The first electron miniband of an InAs/InP superlattice with seven layers in 28.8 nm

At zero in-plane momentum, an electron's envelope u(z) has H = −(d/dz) p (d/dz) + V, with p = (38.1/m) meV nm² for a relative mass m. These model layers repeat without end:

layer | material | d (nm) | V (meV) | m
1 | InP | 0.8 | 600 | 0.08
2 | InAs | 7 | 0 | 0.023
3 | InAs0.5P0.5 | 1.5 | 300 | 0.05
4 | InP | 2.5 | 600 | 0.08
5 | InAs | 7 | 0 | 0.023
6 | InP | 3 | 600 | 0.08
7 | InAs | 7 | 0 | 0.023

Enclose miniband 1 for all Bloch vectors, in meV.

All bounds are rounded outwards (lower ones down, upper ones up). Widths, gaps and percentages come from the printed bounds.

A free (Neumann) cut lets u jump, so it can only lower the levels. A hard (Dirichlet) one forces u = 0, and can only raise them. Neither leaves any dependence on the Bloch vector. Cutting all seven interfaces leaves boxes with levels V + p(jπ/d)², from j = 0 if free and j = 1 if hard. Here p ≈ 476.25, 1657, 762, 476.25, 1657, 476.25, 1657 and pπ²/d² ≈ 7344, 334, 3343, 752, 334, 522, 334. Rounded outwards, the free levels start 0, 0 and the hard ones 334, 334.

Cutting through the middles of layers 1, 4 and 6 leaves three wells.

between layers | lowest free levels ≥ | lowest hard levels ≤
1 and 4 | 69.15, 376.70 | 127.14
4 and 6 | 93.99 | 111.14, 521.10
6 and 1 | 71.55 | 139.26

Sorted, these put miniband 1 in [69.15, 111.14] and miniband 2 above 71.55, which doesn't separate them.

Each level is certified by a count. A layer's solution with end values u and w gives ⟨H − E⟩ = a(u² + w²) − 2buw, where q = √(|E − V|/p), a = pq cot qd and b = pq/sin qd (hyperbolic if E < V). Adding these forms gives an exact Schur complement, a cyclic matrix in which neighbouring interfaces couple by −b (the last by +b if u is antiperiodic). So the levels below E number Σ ⌊qd/π⌋, over layers with E > V, plus that matrix's negative pivots (Wittrick–Williams).

By Floquet theory the bottom of miniband 1 is the first periodic level. At E = 71.44, with p and q unrounded in the later columns:

layer | E − V | q | qd | a | b
1 | −528.56 | 1.0535 | 0.843 | 730.0090 | 530.2702
2 | 71.44 | 0.2077 | 1.454 | 40.4726 | 346.3812
3 | −228.56 | 0.5477 | 0.822 | 617.4479 | 455.0595
4 | −528.56 | 1.0535 | 2.634 | 506.9251 | 72.4319
5 | 71.44 | 0.2077 | 1.454 | 40.4726 | 346.3812
6 | −528.56 | 1.0535 | 3.160 | 503.5315 | 42.6289
7 | 71.44 | 0.2077 | 1.454 | 40.4726 | 346.3812

From the interface before layer 1, the diagonal is 770.4816, 770.4816, 657.9205, 1124.3730, 547.3977, 544.0041, 544.0041 and the corner entry −346.3812. These rounded entries have pivots 770, 406, 362, 552, 538, 321, 0.13, of the same signs as the exact ones, so the count is 0 + 0 = 0 and the bottom is above 71.44.

The top of miniband 1 is the first antiperiodic level. At E = 71.73:

layer | E − V | q | qd | a | b
1 | −528.27 | 1.0532 | 0.843 | 729.938 | 530.303
2 | 71.73 | 0.2081 | 1.457 | 39.525 | 346.965
3 | −228.27 | 0.5473 | 0.821 | 617.315 | 455.122
4 | −528.27 | 1.0532 | 2.633 | 506.794 | 72.465
5 | 71.73 | 0.2081 | 1.457 | 39.525 | 346.965
6 | −528.27 | 1.0532 | 3.160 | 503.396 | 42.654
7 | 71.73 | 0.2081 | 1.457 | 39.525 | 346.965

From the interface before layer 1, the diagonal is 769.463, 769.463, 656.840, 1124.109, 546.319, 542.921, 542.921 and the corner entry 346.965. These rounded entries have pivots 769, 404, 359, 547, 537, 319, −0.18, of the same signs as the exact ones, so the count is 0 + 1 = 1 and the top is below 71.73.

Bisecting on the same count gives the levels for each choice of cut:

cut at | bottom ≥ | top ≤ | excess over the last row's width | time
every interface | 0 | 334 | 1.2×10⁵% | –
every barrier | 69.15 | 111.14 | 1.5×10⁴% | 0.1 s
middle of layer 1 only | 69.7 | 101.5 | 1.1×10⁴% | 40 ms on average
middle of layer 2 only | 63.8 | 97.8 | 1.2×10⁴% | –
middle of layer 3 only | 56.6 | 81.5 | 8699% | –
middle of layer 4 only | 71.228 | 72.050 | 190% | –
middle of layer 5 only | 71.440 | 71.729 | 2.1% | –
middle of layer 6 only | 70.62 | 72.68 | 628% | –
middle of layer 7 only | 62.0 | 93.8 | 1.1×10⁴% | –
no cut | 71.443 | 71.726 | – | 31 ms

The free cut in layer 1 loses about 1.7 at the bottom. Adding γu² just after it and subtracting γu² just before it changes nothing in the uncut crystal, but makes the bound 70.672 at γ = 9.4, 71.442 at γ = 19 and 69.408 at γ = 38 meV nm. These γ are chosen from the uncut crystal's edge state, as about half, once and twice its p(du/dz)/u ≈ 18.9 there.

With no cut, the bottom is also at most 71.444 and the top at least 71.725, so the width lies in [0.281, 0.283]. Miniband 2 starts in [101.477, 101.478], so the gap above lies in [29.751, 29.753].